Exactly solvable pieces for the SU(3) Heisenberg model on a five-coordinated cubic net, J = (1, 1/4)

SU(3) spins, each with three colours, sit on an infinite five-coordinated cubic net. Its 3D cell has six sites (A1 to A6), and A6(0,1,1) is A6 shifted by (0,1,1) cells. Each cell's 15 bonds form two symmetry classes:
class 1, J₁ = 1: A1–A3, A2–A4, A5–A6(0,1,1) (making dimers)
class 2, J₂ = 1/4: A1–A2, A1–A4(1,1,0), A1–A5(1,0,0), A1–A6(1,1,1), A2–A3, A2–A5, A2–A6, A3–A4(1,1,0), A3–A5(0,0,−1), A3–A6(0,1,0), A4–A5, A4–A6 (making a connected net)
H = Σ J Pᵢⱼ counts each bond once, and Pᵢⱼ swaps two sites' colours. Bound the ground-state energy per site, e.

Decimal bounds are rounded outwards (lower ones down, upper ones up). Gaps and percentages come from the printed numbers.

Let pₖ be the mean of ⟨P⟩ over class k. The classes have 1/2 and 2 bonds per site, so e = (1/2)p₁ + (1/2)p₂. An operator inequality on a small piece, averaged over its symmetry copies, constrains p₁ and p₂ in any state. Minimizing e under such constraints gives a lower bound. A piece's sites are numbered as listed. The sum C of all swaps within a set equals Σ (column − row) over the boxes of its Young diagram, which has at most three rows, and subsets' diagrams combine by the Littlewood–Richardson rule. Diagrams are given by row lengths, in the order of the C terms.

Single bonds allow −1 ≤ p₁, p₂ ≤ 1, so e ≥ −1, with the optimum p = (−1, −1).

Stars.
(a) On the five-arm star {A1, A2, A3, A5(1,0,0), A4(1,1,0), A6(1,1,1)}, P₁₂+P₁₃+P₁₄+P₁₅+P₁₆ = C(1…6) − C(2…6) has minimum −2, at [3,2,1] [3,2] (C = 0, 2) and [4,1,1] [4,1] (C = 3, 5), and next −1, for example at [2³] [2,2,1] (C = −3, −2). Its bonds 1–3 (class 1) and 1–2, 1–4, 1–5, 1–6 (class 2) give p₁ + 4p₂ ≥ −2, which the last optimum's −5 violates.
By p₁ ≥ −1 and (a), e = (3/8)p₁ + (1/8)(p₁ + 4p₂) ≥ −3/8 − 1/4 = −5/8, now at p = (−1, −1/4).

Simplices gain nothing, as p = (−1, −1/4) still satisfies the one inequality kept for these pieces: p₁ + 2p₂ ≥ −3, from equal weights on the triangle {A1, A2, A3}.

Complete multipartite pieces.
(b) On the square {A1, A3, A2, A4(1,1,0)} (opposite corners first), P₁₃+P₁₄+P₂₃+P₂₄ = C(1…4) − C(3,4) − C(1,2) has minimum −2, at [2,1,1] [2] [1,1] (C = −2, 1, −1) and [2,2] [2] [2] (C = 0, 1, 1), up to swapping like groups of sites, and next 0, for example at [2,1,1] [1,1] [1,1] (C = −2, −1, −1). Its four bonds of class 2 give 4p₂ ≥ −2, which the last optimum's −1 satisfies.
They gain nothing, as p = (−1, −1/4) still satisfies the one inequality kept for these pieces.

Pieces with weighted inner bonds.
(c) On the 6-site piece {A1, A5(1,0,0), A6(1,1,1), A3, A2, A4(1,1,0)}, P₁₂+P₁₃+P₁₄+P₁₅+P₁₆+P₄₅+P₄₆ = C(1…6) − C(2…6) + C(4…6) − C(5,6) has minimum −3, at [2³] [2,2,1] [1³] [1,1] (C = −3, −2, −3, −1), [3,2,1] [3,2] [2,1] [2] (C = 0, 2, 0, 1) and [4,1,1] [4,1] [2,1] [2] (C = 3, 5, 0, 1), and next −2. Its bonds 1–4 (class 1) and 1–2, 1–3, 1–5, 1–6, 4–5, 4–6 (class 2) give p₁ + 6p₂ ≥ −3, which the last optimum's −5/2 satisfies.
They gain nothing, as p = (−1, −1/4) still satisfies all 26 inequalities kept for these pieces. The others aren't listed here.

Trial states give upper bounds.
A group of n sites, antisymmetrized in n colours, has P = −1 inside. Between groups of n and m sites with s colours in common, ⟨P⟩ = s/(nm).
Colour {A1, A3} with 1,2, {A2, A4} with 2,3 and {A5, A6(0,1,1)} with 1,3, and repeat in every cell. Then p₁ = −1 and p₂ = 1/4, so e ≤ −3/8 = −0.375.
Random colours have e = 1/3, and the trial state gains 17/24 on that.

Each row keeps the pieces above it, except in the last column. Gaps run from the exact fractions above to the −3/8 of the trial state, relative to that gain.
pieces added | inequalities kept for these pieces (the strongest for each left side) | e ≥ | gap | e ≥ from these and single bonds
single bonds | 4 | −1.0000 | 88% | −1.0000
stars | 5 | −0.6250 | 35% | −0.6250
simplices | 1 | −0.6250 | 35% | −1.0000
complete multipartite pieces | 1 | −0.6250 | 35% | −0.7500
pieces with weighted inner bonds | 26 | −0.6250 | 35% | −0.6667
The last column also rests on:
  for complete multipartite pieces, e = (1/2)p₁ + (1/8)(4p₂) ≥ −1/2 − 1/4 = −3/4
  for pieces with weighted inner bonds, e = (5/12)p₁ + (1/12)(p₁ + 6p₂) ≥ −5/12 − 1/4 = −2/3
Of the inequalities kept in all rows together, 29 aren't printed above, as no bound in the table needs them.

So −0.6250 ≤ e ≤ −0.3750. The trial state leaves slack 0 in p₁ ≥ −1 and 2 in (a). Multiplied by 3/8 and 1/8, that is 0% and 100% of the gap of 1/4. With e ≤ −3/8, single bonds and the lettered inequalities force p₁ ≤ −0.333; −0.417 ≤ p₂ ≤ 0.250. Separable pairs have p₁ ≥ 0, so there are entangled bonds in class 1.

With unweighted pieces alone, the bound depends on the number of colours as follows:
colours | inequalities that decide | e ≥
2 | p₁ ≥ −1 (bond); p₁ + 2p₂ ≥ 0 (triangle) | −1/4
3 | p₁ ≥ −1 (bond); p₁ + 4p₂ ≥ −2 (five-arm star) | −5/8
4 | p₁ ≥ −1 (bond); p₁ + 4p₂ ≥ −3 (five-arm star) | −3/4
5 | p₁ ≥ −1 (bond); p₁ + 4p₂ ≥ −4 (five-arm star) | −7/8
6 or 8 | p₁ ≥ −1 (bond); p₂ ≥ −1 (bond) | −1